Local energies for the quantum Fredrickson–Andersen model on an open chain of three sites

The bonds ⟨ij⟩ are 1–2, 2–3. Each site is 0 or 1 (excited, at energy δ), and at least one is excited. A site flips with amplitude −g times its number of excited neighbours. Enclose the lowest eigenvalue E₀ for
  (a) g = 1; δ = −4
  (b) g = 1; δ = 4 on site 2 and 12 elsewhere
  (c) g = 1; δ = 2

Bounds are rounded outwards (lower ones down, upper ones up). Percentages come from the rounded numbers as printed.

(a) No off-diagonal element is positive, so by Perron–Frobenius some ground state is nonnegative and has every symmetry. Up to the site permutation (1 3), the amplitudes (with their weights) are ψ₁ on 100 (2), ψ₂ on 010 (1), ψ₃ on 110 (2), ψ₄ on 101 (1), ψ₅ on 111 (1). The weight w counts the configurations that share an amplitude. H is symmetric for the squared norm Σ wψ², and ⟨H⟩ = Σ wψ(Hψ)/Σ wψ². On the amplitudes, H acts as
  (Hψ)₁ = −4ψ₁ − ψ₃
  (Hψ)₂ = −4ψ₂ − 2ψ₃
  (Hψ)₃ = −ψ₁ − ψ₂ − 8ψ₃ − ψ₅
  (Hψ)₄ = −8ψ₄ − 2ψ₅
  (Hψ)₅ = −2ψ₃ − 2ψ₄ − 12ψ₅
The row sums are −5, −6, −11, −10, −16, so E₀ ≥ −16 (Gershgorin).

For any positive ψ, the lowest level is a weighted average of the entry-by-entry ratios Hψ/ψ, as the overlap of ψ with that nonnegative ground state shows. So the least ratio is a lower bound (Barta), while ⟨H⟩ is an upper bound. ψ = (1, 1, 2, 2, 5) gives Hψ = (−6, −8, −23, −26, −68), with ratios −6, −8, −11.5, −13, −13.6. The least gives E₀ ≥ −68/5 = −13.6, and ⟨H⟩ = (−12 − 8 − 92 − 52 − 340)/(2 + 1 + 8 + 4 + 25) = −63/5 = −12.6.

ψ = (1, 1, 4, 7, 18) gives Hψ = (−8, −12, −52, −92, −238), with ratios of about −8, −12, −13, −13.14, −13.22. The least gives E₀ ≥ −119/9 ≥ −13.2223, and ⟨H⟩ = (−16 − 12 − 416 − 644 − 4284)/(2 + 1 + 32 + 49 + 324) = −79/6 ≤ −13.1666.

ψ = (2, 3, 12, 22, 57) gives Hψ = (−20, −36, −158, −290, −752), with ratios of about −10, −12, −13.17, −13.18, −13.19. The least gives E₀ ≥ −752/57 ≥ −13.1930, and ⟨H⟩ = (−80 − 108 − 3792 − 6380 − 42864)/(8 + 9 + 288 + 484 + 3249) ≤ −13.1807.

Hence −13.1930 ≤ E₀ ≤ −13.1807, a gap of 1.0% of the trial energy's depth below the best unsymmetrized configuration (at −12). Numerically (uncertified) E₀ ≈ −13.1835, so the lower bound has 77% of the slack.

(b) Now
  (Hψ)₁ = 12ψ₁ − ψ₃
  (Hψ)₂ = 4ψ₂ − 2ψ₃
  (Hψ)₃ = −ψ₁ − ψ₂ + 16ψ₃ − ψ₅
  (Hψ)₄ = 24ψ₄ − 2ψ₅
  (Hψ)₅ = −2ψ₃ − 2ψ₄ + 28ψ₅
The row sums are 11, 2, 13, 22, 24, so E₀ ≥ 2.

ψ = (1, 6, 1, 1, 1) gives Hψ = (11, 22, 8, 22, 24), with ratios of about 11, 3.67, 8, 22, 24. The least gives E₀ ≥ 11/3 ≥ 3.6666, and ⟨H⟩ = (22 + 132 + 16 + 22 + 24)/(2 + 36 + 2 + 1 + 1) = 36/7 ≤ 5.1429.

ψ = (1, 10, 1, 1, 1) gives Hψ = (11, 38, 4, 22, 24), with ratios 11, 3.8, 4, 22, 24. The least gives E₀ ≥ 19/5 = 3.8, and ⟨H⟩ = (22 + 380 + 8 + 22 + 24)/(2 + 100 + 2 + 1 + 1) = 228/53 ≤ 4.3019.

ψ = (1, 83, 7, 1, 1) gives Hψ = (5, 318, 27, 22, 12), with ratios of about 5, 3.83, 3.86, 22, 12. The least gives E₀ ≥ 318/83 ≥ 3.8313, and ⟨H⟩ = (10 + 26394 + 378 + 22 + 12)/(2 + 6889 + 98 + 1 + 1) ≤ 3.8358.

Hence 3.8313 ≤ E₀ ≤ 3.8358, a gap of 2.7% of the trial energy's depth below the best unsymmetrized configuration (at 4). Numerically E₀ ≈ 3.83279, so the upper bound has 67% of the slack.

(c) Now
  (Hψ)₁ = 2ψ₁ − ψ₃
  (Hψ)₂ = 2ψ₂ − 2ψ₃
  (Hψ)₃ = −ψ₁ − ψ₂ + 4ψ₃ − ψ₅
  (Hψ)₄ = 4ψ₄ − 2ψ₅
  (Hψ)₅ = −2ψ₃ − 2ψ₄ + 6ψ₅
The row sums are 1, 0, 1, 2, 2, so E₀ ≥ 0.

ψ = (3, 5, 3, 2, 2) gives Hψ = (3, 4, 2, 4, 2), with ratios of about 1, 0.8, 0.67, 2, 1. The least gives E₀ ≥ 2/3 ≥ 0.6666, and ⟨H⟩ = (18 + 20 + 12 + 8 + 4)/(18 + 25 + 18 + 4 + 4) = 62/69 ≤ 0.8986.

ψ = (6, 12, 7, 3, 4) gives Hψ = (5, 10, 6, 4, 4), with ratios of about 0.83, 0.83, 0.86, 1.33, 1. The least gives E₀ ≥ 5/6 ≥ 0.8333, and ⟨H⟩ = (60 + 120 + 84 + 12 + 16)/(72 + 144 + 98 + 9 + 16) = 292/339 ≤ 0.8614.

ψ = (42, 84, 48, 16, 25) gives Hψ = (36, 72, 41, 14, 22), with ratios of about 0.86, 0.86, 0.85, 0.875, 0.88. The least gives E₀ ≥ 41/48 ≥ 0.8541, and ⟨H⟩ = (3024 + 6048 + 3936 + 224 + 550)/(3528 + 7056 + 4608 + 256 + 625) ≤ 0.8575.

Hence 0.8541 ≤ E₀ ≤ 0.8575, a gap of 0.30% of the trial energy's depth below the best unsymmetrized configuration (at 2). Numerically E₀ ≈ 0.85745, so the lower bound has 99% of the slack.